Local energies of the spin-(½, 1, ½) compass trimerized chain with a field along x

Each cell n ∈ ℤ has spins aₙ, bₙ and cₙ of lengths ½, 1 and ½ (ħ = 1), and

H = Σₙ [−aˣₙbˣₙ − bˣₙcˣₙ + 0.5 cᶻₙaᶻₙ₊₁ − aˣₙ − bˣₙ − cˣₙ].

Bound the ground-state energy per cell, e, by Barta's inequality with Jastrow functions.

Bounds are rounded outwards (lower ones down, upper ones and ⟨H⟩ up), but a fraction's decimal after ≈ is rounded to the nearest. Gaps come from the printed bounds.

No off-diagonal element in the z basis is positive. The ground state is then nonnegative, so for any ψ > 0, e is an average of the local energy Hψ/ψ per cell over configurations, and at least its minimum. For spins of length s and z component m, put ψ = φ Π √binomial(2s, s + m). A step from m to m ± 1 then contributes s ∓ m in place of a square root. A pattern lists the sites in the order a₁, b₁, c₁, a₂, … and repeats. In patterns, +, 0 and − are m = 1, 0 and −1.

For φ = 1 the local energy is −2.875 on ↑+↑ and −3.125 on ↑+↓, and a search of all patterns finds nothing lower than −3.125.

For φ = Πₙ u^(2 cᶻₙaᶻₙ₊₁), lowering aᶻₙ and lowering bᶻₙ multiplies φ by u^(−2cᶻₙ₋₁); lowering aᶻₙ and raising bᶻₙ, by u^(−2cᶻₙ₋₁); lowering bᶻₙ and lowering cᶻₙ, by u^(−2aᶻₙ₊₁); lowering bᶻₙ and raising cᶻₙ, by u^(2aᶻₙ₊₁); lowering aᶻₙ, by u^(−2cᶻₙ₋₁); lowering bᶻₙ, by 1; lowering cᶻₙ, by u^(−2aᶻₙ₊₁) (with the values before the move).

pattern | local energy | at u = 15/16
↑+↑ | −0.875 − 2u⁻¹ | −3.0083
↑+↓ | −1.125 − 2u | −3.0000

Each piece of the local energy depends on at most three consecutive spins, so a configuration is a path through overlapping words, and the lowest is a cycle. The table shows a few, including the lowest from a search of them all, the pattern ↑+↑, so e ≥ −361/120 ≈ −3.0083.

A matrix-product state of bond dimension 2 gives e ≤ −3.003902. Each row below optimizes one factor for every product of z components of its type and of even degree. Distances count places in the order above. The factors printed above were simplified, so a row of the same type can do better. A gap is the distance to −3.003902 as a fraction of |e| ≈ 3.003902.

products | factors | e ≥ | gap | some lowest patterns | ⟨H⟩ in ψ | time
one site | 1 | −3.125 | 4.0% | ↑+↓, ↑0↓ | −2.99999 | 0.01 s
pairs, distance ≤ 1 | 4 | −3.003903 | 0.000033% | ↑+↓, ↑0↓, ↑+↓↓−↑ | −3.003902 | 0.02 s
pairs, distance ≤ 2 | 7 | −3.003903 | 0.000033% | ↑+↑, ↑+↓, ↑0↓ | −3.003902 | 0.02 s
pairs, distance ≤ 3 | 10 | −3.003903 | 0.000033% | ↑+↑, ↑+↓, ↑0↑ | −3.003902 | 0.05 s
pairs, distance ≤ 4 | 13 | −3.003903 | 0.000033% | ↑+↑, ↑+↓, ↑0↑ | −3.003902 | 0.1 s
pairs, distance ≤ 5 | 16 | −3.003903 | 0.000033% | ↑+↑, ↑+↓, ↑0↑ | not computed | 1 s
degree ≤ 4, distance ≤ 2 | 10 | −3.003903 | 0.000033% | ↑+↑, ↑+↓, ↑0↑ | −3.003902 | 0.03 s
degree ≤ 4, distance ≤ 3 | 23 | −3.003903 | 0.000033% | ↑+↑, ↑+↓, ↑0↑ | −3.003902 | 0.1 s

So local energies and that state give −3.003903 ≤ e ≤ −3.003902. The lower bound comes from the optimized factors of the row “pairs, distance ≤ 1”, by a separate certificate that is not printed. For comparison, locally translation-invariant density matrices on six spins give e ≥ −3.003903 (0.2 s).